Ground-state bootstrap of two coupled Kerr oscillators with two-photon driving

Bosonic modes a and b have, with no cut-off on the number of quanta,
  H = a†²a² − a†a − 0.25(a†² + a²) + b†²b² − b†b − 0.25(b†² + b²) − 0.5a†b†ab.
Bound its lowest eigenvalue E₀ on both sides.

Bounds, including derived ones, are rounded outwards (lower ones down, upper ones up). Widths, growth factors and percentages come from the printed numbers.

Means are taken in a ground state, averaged over b → −b, a → −a, (a, b) → (b, a) and complex conjugation, so they are real. The equations of motion are
  [a, H] = 2a†a² − 0.5b†ab − 0.5a† − a
  [b, H] = −0.5a†ab + 2b†b² − 0.5b† − b
Stationarity, ⟨[O, H]⟩ = 0, gives
  O = a²: 4⟨a†a³⟩ − ⟨b†a²b⟩ − ⟨a†a⟩ − 0.5 = 0
  O = b²: −⟨a†ab²⟩ + 4⟨b†b³⟩ − ⟨b†b⟩ − 0.5 = 0
No operator lowers the ground energy, so ⟨O†[H, O]⟩ ≥ 0:
  O = a: −2⟨a†²a²⟩ + 0.5⟨a†b†ab⟩ + 0.5⟨a²⟩ + ⟨a†a⟩ ≥ 0
  O = a†: 2⟨a†²a²⟩ − 0.5⟨a†b†ab⟩ − 0.5⟨a²⟩ + 3⟨a†a⟩ − 0.5⟨b†b⟩ − 1 ≥ 0
  O = a†a: ⟨a²⟩ ≥ 0
  O = a†b: 2.5⟨a†²b†a²b⟩ − 2.5⟨a†b†²ab²⟩ − 0.5⟨b†a²b⟩ + 0.5⟨a†ab²⟩ + 5⟨a†b†ab⟩ − 2.5⟨b†²b²⟩ + 0.5⟨b²⟩ ≥ 0

For a short certificate, H equals −3.33 + v†Gv, where the positive pivots of G's Gaussian elimination show that it is a sum of squares:
  v = (b², a², b†b, a†a, b†², 1), G = [0.066, 0, 0.099, −0.027, 0, −0.15; 0, 0.24, 0, 0, 0, −0.25; 0.099, 0, 0.92, −0.25, −0.099, −0.988; −0.027, 0, −0.25, 0.76, 0.027, −0.88; 0, 0, −0.099, 0.027, 0.014, 0.098; −0.15, −0.25, −0.988, −0.88, 0.098, 3.302], pivots ≈ 0.066, 0.24, 0.77, 0.69, 0.0013, 0.040
So E₀ ≥ −3.33. With squares only, the optimum has ⟨(a†a − 1)(a†a − 2)⟩ = −0.10, which no whole number of quanta allows. Imposing the sign of such products, near the mean numbers that diagonalization gives for the Kerr modes and their total, closes 13% of its distance from the best upper bound found below.

By themselves, squares O†O with O above degree 2 add nothing, since their leading terms can't cancel. They count in the rows that impose both ⟨O†O⟩ ≥ 0 and ⟨O†[H, O]⟩ ≥ 0, which do not use the products. The table has the least and greatest ⟨H⟩ that the constraints allow, for all O up to a degree, from exactly checked semidefinite duals. The width between them is relative to 1.25, the best upper bound's gain over the best coherent state, whose energy is about −1.5.

constraints | free moments | lower | upper | width | seconds
squares only | 9 | −3.019 | none | — | 0.04
squares and such products | 9 | −2.983 | none | — | 0.07
both, degree 2 | 12 | −2.95 | −0.41 | 2.0 | 0.1
both, degree 3 | 25 | −2.94 | −2.14 | 0.64 | 0.2
both, degree 4 | 43 | −2.75198622 | −2.61 | 0.11 | 0.6
both, degree 5 | 69 | −2.75198608 | −2.75198606 | 1.6×10⁻⁸ | 4

A trial state with 30 oscillator states a mode gives E₀ ≤ −2.75198607. With constraints left out at degree 4, each bound's distance from the opposite end of the best interval, [−2.75198608, −2.75198607], grows by the factor in brackets:

restriction | lower | upper
O above degree 2 only annihilates | −2.94 (×1.3×10⁶) | −0.62 (×15)
O above degree 2 has at most one creation operator | −2.91 (×1.1×10⁶) | −2.24 (×3.6)
no O above degree 2 mixes modes | −2.773 (×1.4×10⁵) | −2.12 (×4.5)
⟨O†[H, O]⟩ ≥ 0 only to degree 3, stationarity kept | −2.75198623 (×1.1) | −2.61 (×1.0)
⟨O†O⟩ only to degree 3 | −2.93 (×1.2×10⁶) | −2.24 (×3.6)

With ⟨H⟩ at most the trial state's energy, the constraints bound other means, beside uncertified values.

mean of | certified at degree 4 | an optimum with squares only
a†a | [1.08611, 1.08612] | 1.47
a†²a² | [0.26063, 0.26064] | 0.83
a†² + a² | [1.01493, 1.01494] | 1.33
a†b†ab | [1.18712, 1.18714] | 2.16

The best coherent state, rounded to a = 1 and b = 1, gives E₀ ≤ −1.500. On the Fock states |1, 1⟩, |1, 3⟩, |3, 1⟩, |3, 3⟩, |5, 1⟩,
  H = [−2.5, −0.25√6, −0.25√6, 0, 0; −0.25√6, 0.5, 0, −0.25√6, 0; −0.25√6, 0, 0.5, −0.25√6, −0.5√5; 0, −0.25√6, −0.25√6, 1.5, 0; 0, 0, −0.5√5, 0, 11.5],
and the vector (1, 0.2, 0.21, 0.06, 0.02) gives E₀ ≤ −2.7475. The ratio ⟨a†²a²⟩/⟨a†a⟩² is in [0.2209, 0.2210], so the number distribution is narrower than Poisson's. The covariance of a†a and b†b is positive, in [0.007463, 0.007506].